Certifying the spin gap of the cation of 9H-purine in the Pariser–Parr–Pople model

The neutral parent is C₅H₄N₄, with the SMILES c1ncc2nc[nH]c2n1. Its nine heavy atoms, numbered in that order, have one π orbital each, and the 10 bonds are 1–2–…–9, 1–9 and 4–8. The Hamiltonian is H = −t Σ hᵢⱼ + Σ εᵢnᵢ + U Σ nᵢ↑nᵢ↓ + Σ Vᵢⱼ(nᵢ − zᵢ)(nⱼ − zⱼ), where hᵢⱼ = Σσ (c†ᵢσ cⱼσ + h.c.) hops along a bond. Here t = 2.4 eV and U = 11.26 eV. The site energy εᵢ is −2 eV on nitrogens 2, 5 and 9, −10 eV on nitrogen 7, and 0 elsewhere. The core charge zᵢ is 2 on atom 7, and 1 elsewhere. The geometry is idealized as flat, with bonds of 1.4 Å and regular rings. The last sum has each pair of atoms once. At r Å apart, Vᵢⱼ is Ohno's form U/√(1 + (Ur/14.4)²) rounded to 0.01 eV, which at the shortest distances gives 7.59 eV at 1.40 Å, 5.54 eV at 2.265 Å and 5.25 eV at 2.425 Å.

For nine π electrons in this finite lattice model, E(S) is the lowest energy with total spin S. Which spin lies lowest, and by how much?

Bounds are rounded outwards (lower ones down, upper ones up). Gaps and percentages come from the rounded numbers.

The Hückel levels are −11.1488, −5.6960, −4.4458, −3.4753, −1.9631, 1.4521, 1.9674, 2.6375 and 4.6720 eV, so nine free electrons leave an open shell, with one in the orbital at −1.9631 eV. Atom by atom, the frontier orbital is (0.37, 0.14, −0.37, −0.45, 0.38, 0.44, −0.02, −0.37, 0.16) at −1.9631 eV. The table has the first four of the five possible spins.

S | multiplets | free electrons | E(S) ≤ (numerical eigenvector)
1/2 | 8,820 | −51.49 | −37.891
3/2 | 5,760 | −46.57 | −34.249
5/2 | 1,215 | −40.15 | −29.345
7/2 | 80 | −31.82 | −24.069

The trial states suggest Δ = E(3/2) − E(1/2) ≈ 3.642 eV, but a positive lower bound on Δ needs a lower bound on E(3/2) above −37.891 eV. We minimize ⟨H⟩ over moments for which ⟨A†B⟩ is a positive semidefinite matrix, and verify the dual solution in interval arithmetic. The sector enters as ⟨A†Z⟩ = 0 for Z = Σnᵢ − 9 and the total Sᶻ − S and S⁺, which annihilate a multiplet's top state. Rung 0 draws A and B from 1, cᵢσ, nᵢ, nᵢ↑nᵢ↓, cᵢ↑cᵢ↓ and the spins Sᵢ, and each later rung adds a family, all together with adjoints, spin-rotated images and i ↔ j.

rung | added | moments | seconds | E(1/2) ≥ | E(3/2) ≥ | Δ ≥ | Δ ≤
0 | – | 495 and 495 | 0.5 | −44.682 | −40.590 | −2.699 | 10.433
1 | nᵢ↓cᵢ↑ on the 9 atoms | 711 and 711 | 0.7 | −41.879 | −38.240 | −0.349 | 7.630
2 | c†ᵢσ cⱼσ′ and cᵢσ cⱼσ′ on the 10 bonds | 2091 and 2091 | 12 | −39.518 | −36.145 | 1.746 | 5.269
3 | Sᶻᵢcⱼ↑ + S⁻ᵢcⱼ↓ on the 10 bonds | 2907 and 2907 | 22 | −39.225 | −35.846 | 2.045 | 4.976
4 | nᵢcⱼ↑ on the 10 bonds | 4287 and 4287 | 60 | −38.833 | −35.397 | 2.494 | 4.584

Rung 2 is the first to prove Δ > 0, and the last bracket is 57% as wide as the expected gap. For the other spins, rung 0 without the condition on S⁺ gives E(S) ≥ −34.501 eV for all S ≥ 5/2. So the ground state is a doublet, and these bounds put every other spin at least 2.494 eV higher. The differences of each rung's two lower bounds, 3.639, 3.373, 3.379 and 3.436 eV from rung 1 on, are only estimates. At rung 2, a rotation-invariant mixture with only ⟨S²⟩ ≥ 15/4 has 889 moments and gives E(3/2) ≥ −39.245 eV, a loss of 3.100 eV. Keeping Sᶻ = 3/2 but dropping the condition on S⁺ gives −36.147 eV, a loss of 0.002 eV.

Some uncertified moments at rung 4, beside the trial states', are:

moment | S = 1/2, optimum | S = 1/2, trial | S = 3/2, optimum | S = 3/2, trial
⟨Sᶻ₁⟩ | 0.038 | 0.064 | 0.118 | 0.061
⟨Sᶻ₂⟩ | 0.036 | −0.020 | 0.186 | 0.225
⟨Sᶻ₃⟩ | 0.054 | 0.083 | 0.221 | 0.290
⟨Sᶻ₄⟩ | 0.034 | 0.006 | 0.110 | 0.077
⟨Sᶻ₅⟩ | 0.104 | 0.142 | 0.184 | 0.156
⟨Sᶻ₆⟩ | 0.044 | 0.043 | 0.196 | 0.243
⟨Sᶻ₇⟩ | 0.066 | 0.052 | 0.145 | 0.080
⟨Sᶻ₈⟩ | 0.035 | 0.040 | 0.133 | 0.150
⟨h₁₂⟩ | 1.180 | 1.234 | 1.070 | 1.163
⟨h₁₉⟩ | 1.139 | 1.049 | 0.988 | 1.084
⟨h₂₃⟩ | 1.246 | 1.291 | 0.856 | 0.631
⟨h₃₄⟩ | 1.010 | 0.917 | 0.938 | 0.934
⟨h₄₅⟩ | 1.097 | 1.214 | 1.018 | 1.198
⟨h₄₈⟩ | 0.939 | 0.942 | 0.782 | 0.654
⟨h₅₆⟩ | 1.161 | 1.024 | 0.920 | 0.815
⟨h₆₇⟩ | 1.234 | 1.415 | 0.970 | 0.965
electrons per orbital at −5.6960 | 1.945 | 1.944 | 1.896 | 1.925
electrons per orbital at −4.4458 | 1.916 | 1.931 | 1.770 | 1.880
electrons per orbital at −3.4753 | 1.669 | 1.799 | 1.310 | 1.181
electrons per orbital at −1.9631 | 1.371 | 1.231 | 1.142 | 1.037
electrons per orbital at 1.4521 | 0.118 | 0.112 | 0.718 | 0.858